A gap from dropping squares of the density: one C–C π bond and one Si–H σ bond of the molecule [SiH3]C=CC[SiH3] with its Si1–C2–C3–C4 dihedral at 100°

The molecule C₃H₁₀Si₂ (SMILES [SiH3]C=CC[SiH3], with its heavy atoms numbered from the left), turned about its C2–C3 bond so that the dihedral Si1–C2–C3–C4 is 100° (from 178°). Bond lengths in Å: C2–C3 1.33; Si1–H6 1.47. We keep 4 electrons in 4 localized RHF/6-31G orbitals, and freeze the other 52. Filled in the mean field: 1 = σ(Si1–H6), 2 = π(C2–C3). Empty: 3 = π*(C2–C3), 4 = σ*(Si1–H6).
H = Σ h_pq E_pq + ½ Σ (pq|rs) (E_pq E_rs − δ_qr E_ps), where E_pq = a†_p↑ a_q↑ + a†_p↓ a_q↓. It is defined by these rounded integrals, in millihartree, with h_pq = h_qp and (pq|rs) = (qp|rs) = (rs|pq). Any others are small, and are set to zero.
h11 = −1492, h22 = −1116, h33 = −862, h44 = −833, h12 = 29, h13 = −8, h14 = 44, h23 = −93, h24 = 2, h34 = 37
(11|11) = 566, (11|22) = 191, (11|33) = 172, (11|44) = 494, (22|22) = 430, (22|33) = 419, (22|44) = 211, (33|33) = 506, (33|44) = 189, (44|44) = 471
(12|12) = 1, (13|13) = 4, (14|14) = 122, (23|23) = 99, (24|24) = 7, (34|34) = 4
(11|12) = −2, (11|13) = 27, (11|14) = −88, (11|23) = 26, (11|24) = −18, (11|34) = −14, (22|12) = 1, (22|13) = −13, (22|14) = 23, (22|23) = 40, (22|24) = 28, (22|34) = 18, (33|12) = 7, (33|13) = −20, (33|14) = 19, (33|23) = −43, (33|24) = 26, (33|34) = 13, (44|12) = −2, (44|13) = 21, (44|14) = −72, (44|23) = 30, (44|24) = −16, (44|34) = −11
(12|14) = −6, (12|23) = −6, (12|24) = 1, (13|14) = −10, (13|23) = 6, (13|24) = −2, (13|34) = −1, (14|23) = 4, (14|24) = 3, (14|34) = 10, (23|24) = 7, (23|34) = 10, (24|34) = 4

The aim is a proved window on the lowest singlet level, with a gap that comes from an operator below H whose levels can be written down. The exact low levels and their states were computed first, by diagonalization. No proof relies on them, but they were used to pose the problem, and help to choose where to start, which bounds to try or keep and when to stop. A ket such as |2ud0⟩ is the normalized, spin-adapted configuration with those occupations n1, n2, …, where u and d are single electrons that raise and lower the running spin by ½ (Condon–Shortley phases, creators in orbital order). Numbers are shown rounded, so 0.00 need not be exactly zero, and bounds are rounded outwards. Any number whose inputs aren't all shown comes from unrounded values, and a list of the lowest or largest may stop within a tie.

Setting up
E₁ ≤ E₂ ≤ … are the levels of H on the 20 singlet configurations of 4 electrons.
Measure energies from ⟨2200|H|2200⟩ = 2h11 + 2h22 + (11|11) + (22|22) + 4(11|22) − 2(12|12) = −2·1492 − 2·1116 + 566 + 430 + 4·191 − 2 = −3458. The mean field of |2200⟩, F_pq = h_pq + Σ_r n_r [(pq|rr) − ½(pr|rq)], has F11 = −545, F22 = −305, F33 = 217, F44 = 448, F12 = 28 and F34 = 48, with the rest at most 1 in size.
The lowest diagonal energies:
  |2200⟩ at 0
  ⟨2ud0|H|2ud0⟩ = F33 − F22 − (22|33) + 2(23|23) = 217 + 305 − 419 + 2·99 = 301 (π → π*)
  ⟨2020|H|2020⟩ = 2F33 − 2F22 + (22|22) + (33|33) − 4(22|33) + 2(23|23) = 2·217 + 2·305 + 430 + 506 − 4·419 + 2·99 = 502 (π² → π*²)
  |2u0d⟩ at 556, |u2d0⟩ at 598, |udud⟩ at 720

A trial state for E₁
Let ψ be the normalized lowest state in a trial space of selected configurations, with the mean μ (an upper bound), the residual r = (H − μ)ψ and the variance σ² = |r|². Select |2200⟩. Then μ = 0.0 and σ² = 25300. Adding a configuration f, with residual r and Δ = H_ff − μ, should lower μ by the second-order gain √(Δ²/4 + r²) − Δ/2 ≈ r²/Δ. Each addition cancels its share of σ², but brings new residuals.
Candidates to add:
  |2020⟩: r = 99, Δ = 502, gain 19, share 39%
  |0202⟩ (σ² → σ*²): r = 122, Δ = 1291, gain 11, share 59%
Add both. Then μ = −29.7 and σ² = 2340. If the first level is E and the second is at least β > μ, then ⟨(H − E)(H − β)⟩ ≥ 0 gives Temple's bound E ≥ μ − σ²/(β − μ), whose last term is the loss.

Dropping every square
For any occupations ν, put ρ_pp = n_p − ν_p and, for p < q, ρ_pq = E_pq + E_qp. With a and b running over these pairs, H = c + Σ u_a ρ_a + W, where W = ½ Σ (a|b) ρ_a ρ_b and u_pq = h_pq + Σ_r [ν_r (pq|rr) − ½(pr|rq)]. Any part of W with a positive definite matrix is a sum of squares and can be dropped, as in Onsager's argument.
Take ν from |2200⟩, so that u_pq = F_pq + ½ Σ_r (ν_r − 1)(pr|rq):
  u11 = −545 + ½(566 + 1 − 4 − 122) = −324.5
  u22 = −305 + ½(1 + 430 − 99 − 7) = −142.5
  u33 = 217 + ½(4 + 99 − 506 − 4) = 13.5
  u44 = 448 + ½(122 + 7 − 4 − 471) = 275
  u23 = −1 + ½(40 + 43 − 4) = 38.5
  u12 = 23, u13 = 14.5, u14 = −6, u24 = 14, u34 = 45.5
There W has the mean ½ Σ (pq|pq)⟨ρ_pq²⟩ = 4 + 122 + 99 + 7 = 232, so c = −232. The rounded matrix (a|b) is positive definite, by an exact check, once 0.5 is added to each (pq|pq) with p < q. As ρ_pq² ≤ 4, this shows that W ≥ −½·0.5·4·6 = −6. That leaves the one-electron operator 696 + Σ u_pq E_pq. Rotating the orbitals to diagonalize u turns its diagonal into −327.8, −149.4, 15.0 and 283.7. The lowest fillings in this sector:
  2200, one singlet: 696 − 2·327.8 − 2·149.4 = −258.4
  2110, one singlet: −258.4 + 149.44 + 15.04 = −93.9
  2020, one singlet: −258.4 + 2·149.4 + 2·15.04 = 70.5
So E₁ ≥ −259 and E₂ ≥ −94. With β = −94, which isn't above μ, there's no bound yet.

Keeping squares within bonds
To keep more, split the orbitals into pieces, and keep back from W some squares within single pieces. Borrow ½ε ρ_pq² for each pair across pieces, with ε the least whole number that makes the rest positive definite given Σ ρ_pp = 0. For such a pair u ρ_pq − ½ε ρ_pq² ≥ −(|u| + ε) m, where m can be n_p + n_q, 2 or 4 − n_p − n_q, and we take these for ν_p + ν_q below, at and above 2. What remains is a sum of independent pieces, whose levels add.
The pieces are (1,4) and (2,3). With nothing kept, ε = 1 and level 2 is β = −208, with the second singlet of (2,3). Each round scans a grid of multiples for each square, and a grid of changes to all of them at once. Each row is the best of one scan.
Changing these multiples of squares, with any others as they were (a negative one is borrowed):
  35(ρ14 + 0.1(ρ44 − ρ11))²: ε = 3, β = −154
  30(ρ23 − 0.4(ρ33 − ρ22))²: ε = 4, β = −97
  −100(ρ11 + ρ44)²: ε = 1, β = −208
  25(ρ14 + 0.1(ρ44 − ρ11))², 25(ρ23 − 0.4(ρ33 − ρ22))² and −50(ρ11 + ρ44)²: ε = 3, β = −56
Keep 25(ρ14 + 0.1(ρ44 − ρ11))², 25(ρ23 − 0.4(ρ33 − ρ22))² and −50(ρ11 + ρ44)². Level 2 then has the second singlet of (2,3).
Changing these multiples of squares:
  40(ρ14 + 0.1(ρ44 − ρ11))²: ε = 4, β = −36
  30(ρ23 − 0.4(ρ33 − ρ22))²: ε = 4, β = −49
  −25(ρ11 + ρ44)²: ε = 3, β = −56
  35(ρ14 + 0.1(ρ44 − ρ11))² and 35(ρ23 − 0.4(ρ33 − ρ22))²: ε = 6, β = −33
Keep 35(ρ14 + 0.1(ρ44 − ρ11))² and 35(ρ23 − 0.4(ρ33 − ρ22))². Level 2 then has the second singlet of (2,3). Another round finds nothing worth keeping.
Keeping 35(ρ14 + 0.1(ρ44 − ρ11))² + 35(ρ23 − 0.4(ρ33 − ρ22))² − 50(ρ11 + ρ44)², an exact check allows ε = 6. The pairs across pieces take c to −313 and the u_pp to −295.5, −113.5, −38 and 223.5. Each piece's levels, for 0, 1, 2, … electrons:
  (1,4): 392; 281, 803; singlets 65, 659, 1119 and triplet 520; 209, 731; 248
  (2,3): 249; 152, 277; singlets 46, 214, 358 and triplet 98; 0.1, 125; −54
The lowest sums that can be a singlet:
  nothing excited: −313 + 65.33 + 45.75 = −201.9
  the second singlet of (2,3): −313 + 65.33 + 214.35 = −33.3
  one electron in (1,4) and three electrons in (2,3): −313 + 280.7 + 0.1 = −32.2
So E₁ ≥ −202 and E₂ ≥ −34. With β = −34, which isn't above μ, there's no bound yet.

Keeping the Coulomb terms
For a diagonal bound, keep back C = ½κ Σ (pp|qq) ρ_pp ρ_qq − ½η Σ ρ_pp² from W, and borrow ½ε ρ_pq² for each p < q, with ε large enough that the rest is positive definite given Σ ρ_pp = 0. Since ρ_pq is at most m = 2 − |n_p + n_q − 2| in size, H is at least the diagonal B = c + Σ u_pp ρ_pp + C − Σ |u_pq| m − ½ε Σ m². Scan 21 pairs of κ and η. With β for level 2 of B, these rows have the best pair and some others:
  κ = 0 and η = 0: ε = 0.5, β = −265
  κ = 0.5 and η = 0: ε = 45, β = −507.5
  κ = 0.8 and η = 0: ε = 264.5, β = −2877
  κ = 1 and η = 5: ε = 3058.5, β = −36401
  κ = 1 and η = 10: ε = 1482.5, β = −17499
  κ = 1 and η = 20: ε = 696, β = −8081
  κ = 1 and η = 40: ε = 305, β = −3429
With κ = 0 and η = 0, an exact check allows ε = 0.5, and B is lowest in this sector for these occupations:
  2200, one singlet: −232 + 0 + 0 − 146 − 4 = −382
  2110, one singlet: −232 + 156 + 0 − 186 − 3 = −265
  2020, one singlet: −232 + 312 + 0 − 226 − 4 = −150
So E₁ ≥ −382 and E₂ ≥ −265. With β = −265, which isn't above μ, there's no bound yet.

Giving the squares back to the lowest configurations
On |2200⟩, |2ud0⟩, |2020⟩, |u2d0⟩, |2u0d⟩, |ud20⟩ and |20ud⟩, B is −382, −265, −150, −67, 12.5, 49 and 128.5, whereas H_ff is 0, 301, 502, 598, 556, 903 and 744. On the rest, B ≥ 178. Of six such sets of lowest configurations that were tried, this one best combines a wide gap with a small matrix.
Let i and j run over a model space, and on the span of the other configurations let H be at least a diagonal matrix with entries b_f > e. Completing the square in their amplitudes folds them into the effective Hamiltonian M_ij = H_ij − Σ_f H_if H_fj/(b_f − e) (Löwdin's partitioning). As H − e has no more negative eigenvalues than M − e, and M falls as e rises, level k is at least the lesser of e and M's k-th eigenvalue.
Fold into |2200⟩, |2ud0⟩, |2020⟩, |u2d0⟩, |2u0d⟩, |ud20⟩ and |20ud⟩, with b_f = B_f and e = 165. This e is a round value near the best one, which was found numerically. The largest terms:
  |u20d⟩: couplings 1.4, 8, 0, 42, −20, −10, 6; H_ff = 743, b_f − e = 13.5
  |uudd⟩: couplings 10, −1.2, 6.9, −34, −21, 21, −3.7; H_ff = 942, b_f − e = 69.5
  |udud⟩: couplings −2, 3.5, −4, −42, −35, 78, 39; H_ff = 720, b_f − e = 69.5
  |ud02⟩: couplings −4.2, −10, 0, −4, 95, 4, −4; H_ff = 1128, b_f − e = 407
  |0220⟩: couplings 4, 0, 1, −68, 0, 54, 0; H_ff = 1916, b_f − e = 81
  |02ud⟩: couplings −14, 6, 0, 107, 0, −4, 1; H_ff = 1308, b_f − e = 327.5
  |0202⟩: couplings 122, 0, 0, 14, 8.5, 0, 0; H_ff = 1291, b_f − e = 572
Then:
  M11 = 0 − 122²/572 − 10²/69.5 − 14²/327.5 − … = −29
  M22 = 301 − 122²/769 − 8²/13.5 − 10²/325.5 − … = 276
  M33 = 502 − 122²/964 − 6.9²/69.5 − 14²/603 − … = 485
  M44 = 598 − 42²/13.5 − 68²/81 − 107²/327.5 − … = 332
  M46 = 70 + 42·78/69.5 + 68·54/81 + 42·10/13.5 + … = 208
M's lower triangle:
  |2200⟩: −29
  |2ud0⟩: −2, 276
  |2020⟩: 98, −118, 485
  |u2d0⟩: 3, −47.5, 10, 332
  |2u0d⟩: 5, 60, 15, 28, 464
  |ud20⟩: −11, 3, 53, 208, 30, 742
  |20ud⟩: 11, 2, 48, 1, 25, −36, 704
Its lowest eigenvalues are −49, 179, 278, 464 and 537. So E₂ ≥ 165. With β = 165, E₁ ≥ −29.7 − 2340/194.7 = −41.8.

Improving the trial state for E₁
Candidates to add:
  |2ud0⟩: r = 0.182·119 − 0.979·1.4 = 20.3, Δ = 331, gain 1.2, share 18%
  |ud20⟩ (σ π → π*²): r = −0.182·49.5 − 0.979·8.5 = −17.3, Δ = 933, gain 0.32, share 13%
  |uudd⟩: r = 0.979·10.4 − 0.18·6.9 − 0.090·6.9 = 8.3, Δ = 972, gain 0.071, share 3%
  |ud02⟩: r = −0.979·4.2 − 0.090·33 = −7.1, Δ = 1158, gain 0.0435, share 2%
  |02ud⟩ (σ² → π* σ*): r = −0.979·14 − 0.090·78 = −21, Δ = 1338, gain 0.33, share 19%
  |0022⟩ (σ² π² → π*² σ*²): r = −0.182·122 − 0.0904·99 = −31.2, Δ = 1823, gain 0.53, share 42%
Add all but |uudd⟩ and |ud02⟩, the best four of these for the window. Then μ = −32.34 and σ² = 419. So E₁ ≥ −32.34 − 419/197 = −34.47. From here, aim for a window of at most 1 on E₁.
The largest |r| are 11 on |0ud2⟩, 8.8 on |uudd⟩ and 6.6 on |2u0d⟩. Totals above each cut:
  above 10: one configuration, gain 0.079, share 30%
  above 5: seven configurations, gain 0.33, share 95%
  above 1: 11 configurations, gain 0.35, share 99.96%
This step's goal is to bring the window on E₁ below 0.92. Of the cuts on |r| that were tried (10 and 5), take the highest that meets the goal. Add all above 5, which takes the trial space from seven to 14 configurations. Then μ = −32.654 and σ² = 29.1. So E₁ ≥ −32.6538 − 29.14/197.7 = −32.802.

Result
So E₁ lies in [−32.802, −32.653], a window of 0.149. Diagonalization gives E₁ = −32.6835 and E₂ = 230 (computed).
Temple's loss with each β, for the states with σ² = 2340 and 29.1:
  no squares kept, β = −94: no bound
  squares within bonds, β = −34: no bound
  Coulomb terms, β = −265: no bound
  folding, β = 165: 12 and 0.15
  the exact E₂, β = 230: 9.0 and 0.11

A second case: one C–C π bond and one C–H σ bond of the molecule [SiH3]C=CC[SiH3] with the three bonds at C2 each 16° out of plane

The molecule C₃H₁₀Si₂ (SMILES [SiH3]C=CC[SiH3], with its heavy atoms numbered from the left), with the three bonds at C2 each 16° out of plane. Bond lengths in Å: C2–C3 1.33; C2–H9 1.09. We keep 4 electrons in 4 localized RHF/6-31G orbitals, and freeze the other 52. Filled in the mean field: 1 = σ(C2–H9), 2 = π(C2–C3). Empty: 3 = π*(C2–C3), 4 = σ*(C2–H9).
Now H has these integrals:
h11 = −2073, h22 = −1566, h33 = −1246, h44 = −1199, h12 = −24, h13 = −17, h14 = −134, h23 = −195, h24 = 12, h34 = 41
(11|11) = 675, (11|22) = 378, (11|33) = 377, (11|44) = 635, (22|22) = 439, (22|33) = 454, (22|44) = 379, (33|33) = 502, (33|44) = 382, (44|44) = 644
(12|12) = 20, (13|13) = 20, (14|14) = 158, (23|23) = 135, (24|24) = 14, (34|34) = 16
(11|12) = 6, (11|13) = 13, (11|14) = −1, (11|23) = 100, (11|24) = −14, (11|34) = −2, (22|12) = −1, (22|13) = −2, (22|14) = 74, (22|23) = 15, (22|24) = 4, (22|34) = 3, (33|12) = −1, (33|13) = −3, (33|14) = 80, (33|23) = −19, (33|24) = 4, (33|34) = 4, (44|12) = 6, (44|13) = 12, (44|14) = −9, (44|23) = 101, (44|24) = −10, (44|34) = 1
(12|13) = 19, (12|14) = −11, (12|23) = −9, (12|24) = 13, (12|34) = 14, (13|14) = −7, (13|23) = −4, (13|24) = 12, (13|34) = 15, (14|23) = 38, (14|24) = 5, (14|34) = 6, (23|24) = −5, (23|34) = −1, (24|34) = 14

The aim is a proved window on the lowest singlet level, with a gap that comes from an operator below H whose levels can be written down. Again the exact levels and states were used to pose the problem, and help to choose where to start, which bounds to try or keep and when to stop.

Setting up
E₁ ≤ E₂ ≤ … are the levels of H on the 20 singlet configurations of 4 electrons.
Measure energies from ⟨2200|H|2200⟩ = 2h11 + 2h22 + (11|11) + (22|22) + 4(11|22) − 2(12|12) = −2·2073 − 2·1566 + 675 + 439 + 4·378 − 2·20 = −4692. The mean field of |2200⟩ has F11 = −662, F22 = −391, F33 = 261, F44 = 657, F12 = −19 and F34 = 55, with the rest at most 1 in size.
The lowest diagonal energies:
  |2200⟩ at 0
  ⟨2ud0|H|2ud0⟩ = F33 − F22 − (22|33) + 2(23|23) = 261 + 391 − 454 + 2·135 = 468 (π → π*)
  ⟨u2d0|H|u2d0⟩ = F33 − F11 − (11|33) + 2(13|13) = 261 + 662 − 377 + 2·20 = 586 (σ → π*)
  |2u0d⟩ at 697, |2020⟩ at 699

A trial state for E₁
Select |2200⟩. Then μ = 0.0 and σ² = 48500.
Candidates to add:
  |2020⟩ (π² → π*²): r = 135, Δ = 699, gain 25, share 38%
  |uudd⟩: r = 45, Δ = 1340.5, gain 1.5, share 4%
  |udud⟩: r = −50, Δ = 1085.5, gain 2.3, share 5%
  |0202⟩ (σ² → σ*²): r = 158, Δ = 1733, gain 14, share 51%
Add |2020⟩ and |0202⟩, the best two of these for μ. Then μ = −38.79 and σ² = 5630.

Dropping every square
Take ν from |2200⟩, so that u_pq = F_pq + ½ Σ_r (ν_r − 1)(pr|rq):
  u11 = −662 + ½(675 + 20 − 20 − 158) = −403.5
  u22 = −391 + ½(20 + 439 − 135 − 14) = −236
  u33 = 261 + ½(20 + 135 − 502 − 16) = 79.5
  u44 = 657 + ½(158 + 14 − 16 − 644) = 413
  u12 = −17, u13 = 1.5, u14 = 3, u23 = 20.5, u24 = 1, u34 = 46.5
There W has the mean ½ Σ (pq|pq)⟨ρ_pq²⟩ = 20 + 158 + 135 + 14 = 327, so c = −327. The rounded matrix (a|b) is positive definite, by an exact check, once 0.5 is added to each (pq|pq) with p < q. As ρ_pq² ≤ 4, this shows that W ≥ −½·0.5·4·6 = −6. That leaves the one-electron operator 946 + Σ u_pq E_pq. Rotating the orbitals to diagonalize u turns its diagonal into −405.2, −235.6, 74.4 and 419.4. The lowest fillings in this sector:
  2200, one singlet: 946 − 2·405.24 − 2·235.6 = −335.7
  2110, one singlet: −335.69 + 235.6 + 74.45 = −25.6
  1210, one singlet: −335.7 + 405.24 + 74.45 = 144.0
So E₁ ≥ −336 and E₂ ≥ −26. With β = −26, E₁ ≥ −38.79 − 5630/12.8 = −479.

Keeping squares within bonds
The pieces are (1,4) and (2,3). With nothing kept, ε = 1 and level 2 is β = −86, with the second singlet of (2,3).
Changing these multiples of squares:
  40ρ14²: ε = 1, β = −10
  30(ρ23 − 0.1(ρ33 − ρ22))²: ε = 1, β = 36
  −100(ρ11 + ρ44)²: ε = 1, β = −86
  25ρ14², 25(ρ23 − 0.1(ρ33 − ρ22))² and −50(ρ11 + ρ44)²: ε = 1, β = 64
Keep 25ρ14², 25(ρ23 − 0.1(ρ33 − ρ22))² and −50(ρ11 + ρ44)². Level 2 then has the second singlet of (2,3).
Changing these multiples of squares:
  30ρ14²: ε = 1, β = 74
  30(ρ23 − 0.1(ρ33 − ρ22))²: ε = 1, β = 85
  −25(ρ11 + ρ44)²: ε = 1, β = 64
  30ρ14², 30(ρ23 − 0.1(ρ33 − ρ22))² and −75(ρ11 + ρ44)²: ε = 1, β = 67
Keep 30(ρ23 − 0.1(ρ33 − ρ22))². Level 2 then has the second singlet of (2,3). Another round finds nothing worth keeping.
Keeping 25ρ14² + 30(ρ23 − 0.1(ρ33 − ρ22))² − 50(ρ11 + ρ44)², an exact check allows ε = 1. The pairs across pieces take c to −336 and the u_pp to −385.5, −218, 32 and 365.5. Each piece's levels, for 0, 1, 2, … electrons:
  (1,4): 571; 360, 1112; singlets 48, 851, 1554 and triplet 751; 340, 1092; 531
  (2,3): 437; 248, 501; singlets 52, 372, 572 and triplet 251; 62, 315; 65
The lowest sums that can be a singlet:
  nothing excited: −336 + 48 + 52 = −236.0
  the second singlet of (2,3): −336 + 48.3 + 372.3 = 84.6
  one electron in (1,4) and three electrons in (2,3): −336 + 360.5 + 62 = 86.5
So E₁ ≥ −236 and E₂ ≥ 84. With β = 84, E₁ ≥ −38.79 − 5630/123 = −85.
Keeping the Coulomb terms was also tried, but no try beats the β = −127.5 of a diagonal bound without them (computed), so it isn't used. Treating the lowest few configurations exactly was also tried, and gives β = 409 in the best try (computed), but the simpler bounds above are kept.

Improving the trial state for E₁
Candidates to add:
  |20ud⟩: r = −0.18·68 − 0.980·7.1 = −19, Δ = 1059, gain 0.34, share 6%
  |uudd⟩ (σ π → π* σ*): r = 0.980·45.03 − 0.179·66 − 0.087·66 = 26.6, Δ = 1379, gain 0.51, share 13%
  |udud⟩: r = −0.980·50 + 0.18·10 + 0.087·10 = −46, Δ = 1124, gain 1.9, share 38%
  |0220⟩: r = 0.980·20 − 0.18·20 − 0.087·16 = 14.6, Δ = 1594, gain 0.13, share 4%
  |02ud⟩: r = −0.980·9.9 − 0.0874·74.95 = −16.25, Δ = 1508, gain 0.175, share 5%
  |0022⟩ (σ² π² → π*² σ*²): r = −0.179·158 − 0.0874·135 = −40.1, Δ = 2483, gain 0.65, share 29%
Add all but |0220⟩ and |02ud⟩, the best four of these for the window. Then μ = −42.0 and σ² = 970. So E₁ ≥ −42.03 − 970/126 = −49.8. From here, aim for a window of at most 2 on E₁.
The largest |r| are 17 on |02ud⟩, 16 on |0220⟩ and 13 on |ud20⟩. Totals above each cut:
  above 10: four configurations, gain 0.58, share 85%
  above 3: seven configurations, gain 0.78, share 98%
  above 2: nine configurations, gain 0.79, share 99.3%
This step's goal is to bring the window on E₁ below 1.8. Of the cuts on |r| that were tried (10 and 3), take the highest that meets the goal. Add all above 10, which takes the trial space from seven to 11 configurations. Then μ = −42.64 and σ² = 152. So E₁ ≥ −42.637 − 152/127 = −43.84.

Result
So E₁ lies in [−43.84, −42.63], a window of 1.21. Diagonalization gives E₁ = −42.887 and E₂ = 430 (computed).
Temple's loss with each β, for the states with σ² = 5630 and 152:
  no squares kept, β = −26: 440 and 9.1
  squares within bonds, β = 84: 46 and 1.2
  the exact E₂, β = 430: 12 and 0.32